Contact forces on a line: energy bounds for AAAABC with masses 4 : 4 : 3

Particles on a continuous line, at zero total momentum, have H = Σpᵢ²/2mᵢ − Σgᵢⱼ δ(xᵢ − xⱼ), with ħ = 1, masses m_A = 4, m_B = 4 and m_C = 3, and couplings g_AA = 3, g_AB = 4, g_AC = 0 and g_BC = 3. Like particles are bosons. Bound the bottom E of the spectrum of AAAABC, and test its stability.

Bounds given as decimals are rounded outwards (lower ones down, upper ones up), and decimal values of ε down. Percentages come from the printed numbers.

Pairs. If the kinetic energy is shared out as Σaᵢⱼpᵢⱼ², with pᵢⱼ conjugate to xᵢ − xⱼ, each attractive pair contributes at least −g²/4a. With μ the reduced mass, the naive a = 1/(10μ) drops the pairs' overall motion, and Hall and Post's a = (mᵢ + mⱼ)/(2μΣm) does not. Their optimized version also mixes spectators' momenta into each pᵢⱼ (particles are numbered alphabetically). Percentages are gaps to the best upper bound, relative to its size.
The attractive pairs AA, AB and BC get a = (1/20, 1/20, 7/120) and E ≥ 6 × (−45) + 4 × (−80) − 270/7 = −4400/7 (159%), or a = (2/23, 2/23, 49/552) and E ≥ 6 × (−207/8) + 4 × (−46) − 1242/49 ≥ −364.6 (50%). With p₁₂ = (p₁ − p₂)/2, p₁₅ = (p₁ − p₅)/2 − (1/18)(p₂ + p₃ + p₄) − (1/12)p₆ and p₅₆ = (p₅ − p₆)/2 + (97/224)(p₁ + p₂ + p₃ + p₄), the shares can be a = (0.08978, 0.1141, 0.2107), rounded down, and E ≥ −301.3 (24%).

Orderings. Cut space into the orderings of the particles, and split each contact's g into shares y and y′ for the two orderings that meet there. In one ordering, give the particles numbers u that step up by y from left to right. Completing the squares |∂ᵢΨ + 2mᵢuᵢΨ|², with Σmu shifted to 0, absorbs those shares and leaves the energy ε = −2[Σmu² − (Σmu)²/Σm], so E ≥ min ε. One choice is y = g/2. Another is Barta's, 2mᵢuᵢ = −∂ᵢ ln ψ for ψ = exp(−Σκᵢⱼ|xᵢ − xⱼ|) with κ = μg, and then ε is ψ's local energy. Mirror images are counted together.
Here κ = 6 (AA), 8 (AB), 0 (AC) and 36/7 (BC).
ordering | ε for y = g/2 | 2mu from ψ | its ε
AAAABC | −7610/23 | −26, −14, −2, 10, 188/7, 36/7 | −1516/7
AAAACB | −4410/23 | −26, −14, −2, 10, −36/7, 260/7 | −2092/7
AAABAC | −7310/23 | −26, −14, −2, 76/7, 26, 36/7 | −1492/7
AAABCA | −6330/23 | −26, −14, −2, 76/7, 36/7, 26 | −1492/7
AAACAB | −2606/23 | −26, −14, −2, −36/7, 10, 260/7 | −2092/7
AAACBA | −4730/23 | −26, −14, −2, −36/7, 148/7, 26 | −1780/7
AABAAC | −7450/23 | −26, −14, −36/7, 14, 26, 36/7 | −1580/7
AABACA | −218 | −26, −14, −36/7, 14, 36/7, 26 | −1580/7
AABCAA | −5370/23 | −26, −14, −36/7, 36/7, 14, 26 | −1580/7
AACAAB | −2690/23 | −26, −14, −36/7, −2, 10, 260/7 | −2092/7
AACABA | −3446/23 | −26, −14, −36/7, −2, 148/7, 26 | −1780/7
ABAAAC | −6974/23 | −26, −148/7, 2, 14, 26, 36/7 | −1780/7
ABAACA | −4706/23 | −26, −148/7, 2, 14, 36/7, 26 | −1780/7
ACAAAB | −3782/23 | −26, −36/7, −14, −2, 10, 260/7 | −2092/7
BAAAAC | −5882/23 | −260/7, −10, 2, 14, 26, 36/7 | −2092/7
Halving is limited by AAAABC, where u = (0, 3/2, 3, 9/2, 13/2, 8) and E ≥ −2[487 − 86²/23] = −7610/23 (36%). Barta's choice is limited by AAAACB, and gives E ≥ −2092/7 (23%).

Best shares. Maximizing min ε, with y + y′ ≥ g at each contact, is a convex problem, whose solution is rounded here. The last column compares its multipliers with the orderings' probabilities in the best one-term trial state, each rounded so that they add up to 1.
ordering | y | ε | probability
AAAABC | 1.5, 1.5, 1.5, 2.316, −1.681 | −243.8 | 0.127 / 0.145
AAAACB | 1.5, 1.5, 1.5, −2.085, 4.681 | −243.7 | 0.041 / 0.030
AAABAC | 1.5, 1.5, 2.055, 1.684, −2.046 | −243.7 | 0.141 / 0.154
AAABCA | 1.5, 1.5, 1.734, 0.067, 2.046 | −243.7 | 0.039 / 0.040
AAACAB | 1.5, 1.5, −0.632, 2.085, 2.653 | −243.7 | 0.027 / 0.022
AAACBA | 1.5, 1.5, −0.585, 2.933, 1.347 | −243.7 | 0.030 / 0.028
AABAAC | 1.5, 1.762, 1.945, 1.5, −2.077 | −243.8 | 0.143 / 0.150
AABACA | 1.5, 1.535, 2.266, −0.731, 2.077 | −243.8 | 0.038 / 0.040
AABCAA | 1.5, 1.481, 1.5, 0.731, 1.5 | −243.8 | 0.030 / 0.030
AACAAB | 1.5, 0.752, 0.632, 1.5, 2.724 | −243.7 | 0.025 / 0.022
AACABA | 1.5, 0.764, 0.585, 2.519, 1.276 | −243.7 | 0.028 / 0.028
ABAAAC | 1.458, 2.238, 1.5, 1.5, −2.08 | −243.7 | 0.139 / 0.137
ABAACA | 1.293, 2.465, 1.5, −0.764, 2.08 | −243.8 | 0.036 / 0.036
ACAAAB | 2.074, −0.752, 1.5, 1.5, 2.707 | −243.8 | 0.031 / 0.029
BAAAAC | 2.542, 1.5, 1.5, 1.5, −2.074 | −243.7 | 0.125 / 0.109
So E ≥ −243.8, and with six decimals in y, E ≥ −243.69 (0.38%, 0.1 s).

Upper bounds. The state exp(−Σ c × gap between neighbours) is continuous if each rate c depends only on the two groups that the gap separates, and an ordering then has weight Π1/c, as does its mirror image.
Barta's ψ has c = 26 (A|AAABC), 260/7 (B|AAAAC), 36/7 (C|AAAAB), 40 (AA|AABC), 330/7 (AB|AAAC), 218/7 (AC|AAAB), 32 (BC|AAAA), 42 (AAA|ABC) and 316/7 (AAB|AAC), and the weighted mean of its ε gives E ≤ −18500/77. Rates (27, 34, 7.1, 42, 46, 32, 34, 44, 45) give −242.22, and a sum of six such terms gives −242.76 (14 s).

Result. The same method bounds the fragments, whose energies are the break-up thresholds. For the whole cluster, −243.69 ≤ E ≤ −242.76. The thresholds obey E(AAAAB) ≥ −232.92, E(AAABC) ≥ −133.84, E(AAAB) + E(AC) ≥ −123.48 and E(AAAA) + E(BC) ≥ −97.72, and the rest are no lower than the last, so AAAABC is stable by at least 9.8.